Proving the ground-state spin of a complete bipartite graph of 3 and 5 sites as the repulsion varies

The eight sites have one orbital each, and the 15 bonds are 3–4, 1–4, 1–5, 1–6, 1–7, 1–8, 2–4, 2–5, 2–6, 2–7, 2–8, 3–5, 3–6, 3–7 and 3–8. The Hamiltonian is H = −t Σ hᵢⱼ + U Σ nᵢ↑nᵢ↓, where hᵢⱼ = Σσ (c†ᵢσ cⱼσ + h.c.) hops along a bond. Here t = 1, so energies are in units of t.

E(S) is the finite model's lowest energy with seven electrons and total spin S. Which spin is lowest at each point of 12 ≤ U ≤ 24?

Lower bounds are rounded down, intervals where the spin is proved are rounded inwards, and those that contain a crossing outwards. Percentages come from the printed intervals.

The one-electron levels are ±3.873 and 0 (six times), so seven free electrons leave an open shell, with five in the six orbitals at 0. Values on a grid prove nothing in between, but each E is a minimum of functions linear in U, and so is concave. It therefore lies above the chord through any two lower bounds, between their points, and below the straight line ⟨H(U)⟩ of any one trial state, whose slope is that state's number of doubly occupied sites. The lower bounds below come from verified Cholesky factorizations (the numbers of multiplets are 1344 for S = 3/2, 216 for S = 5/2 and eight for S = 7/2; 13 s in all), and the lines from the lowest state at each point, rounded upwards.

U | E(3/2) ≥ | line above E(3/2) | E(5/2) ≥ | line above E(5/2) | E(7/2) ≥ | line above E(7/2) | other spins ≥
12 | −4.2324 | −5.0989 + 0.0723U | −4.1724 | −5.0435 + 0.0726U | −3.8730 | −3.8729 | −4.1254
16 | −4.0114 | −4.686 + 0.0422U | −3.9906 | −4.4041 + 0.0259U | −3.8730 | −3.8729 | −3.8333
18 | −3.9360 | −4.5415 + 0.0337U | −3.9450 | −4.3057 + 0.0201U | −3.8730 | −3.8729 | −3.7302
24 | −3.7834 | −4.2444 + 0.0193U | −3.8565 | −4.1175 + 0.0109U | −3.8730 | −3.8729 | −3.5163

The lines above E(3/2) from U = 12 and 16 meet at U ≈ 13.718, at a height of −4.1071. The nearest rival chord, under E(5/2), is at −4.0943 there and clears both ends too, so S = 3/2 on that whole interval. Between U = 16 and 18, the chord under E(5/2) minus the line −4.686 + 0.0422U above E(3/2) goes from 0.0202 to −0.0186, which gives S = 3/2 from 16 up to 17.041. Between U = 18 and 16, the chord under E(3/2) minus the line −4.3057 + 0.0201U above E(5/2) goes from 0.0079 to −0.0273, which gives S = 5/2 from 18 down to 17.56. Between U = 24 and 18, the chord under E(5/2) minus the line −3.8729 above E(7/2) goes from 0.0164 to −0.0721, which gives S = 7/2 from 24 down to 22.89. The points were chosen one at a time, each near the middle of a long stretch that was still open. Using every interval's chords and the lines from its two ends, they decide this much:

point added | proved | share of the range left open
12 and 24 | S = 3/2 on (12, 13.28); S = 5/2 on (21.27, 22.43); S = 7/2 on (23.38, 24) | 75%
16 | S = 3/2 on (12, 16.79); S = 5/2 on (19.89, 22.43); S = 7/2 on (23.03, 24) | 31%
18 | S = 3/2 on (12, 17.07); S = 5/2 on (17.56, 22.43); S = 7/2 on (22.89, 24) | 7.9%

The quartet and the sextet cross somewhere in 17.07 ≤ U ≤ 17.56. At U = 18 their lines' slopes are 0.0337 and 0.0201, so raising U favours the sextet. The sextet and the octet cross somewhere in 22.43 ≤ U ≤ 22.89. At U = 24 their lines' slopes are 0.0109 and 0, so raising U favours the octet.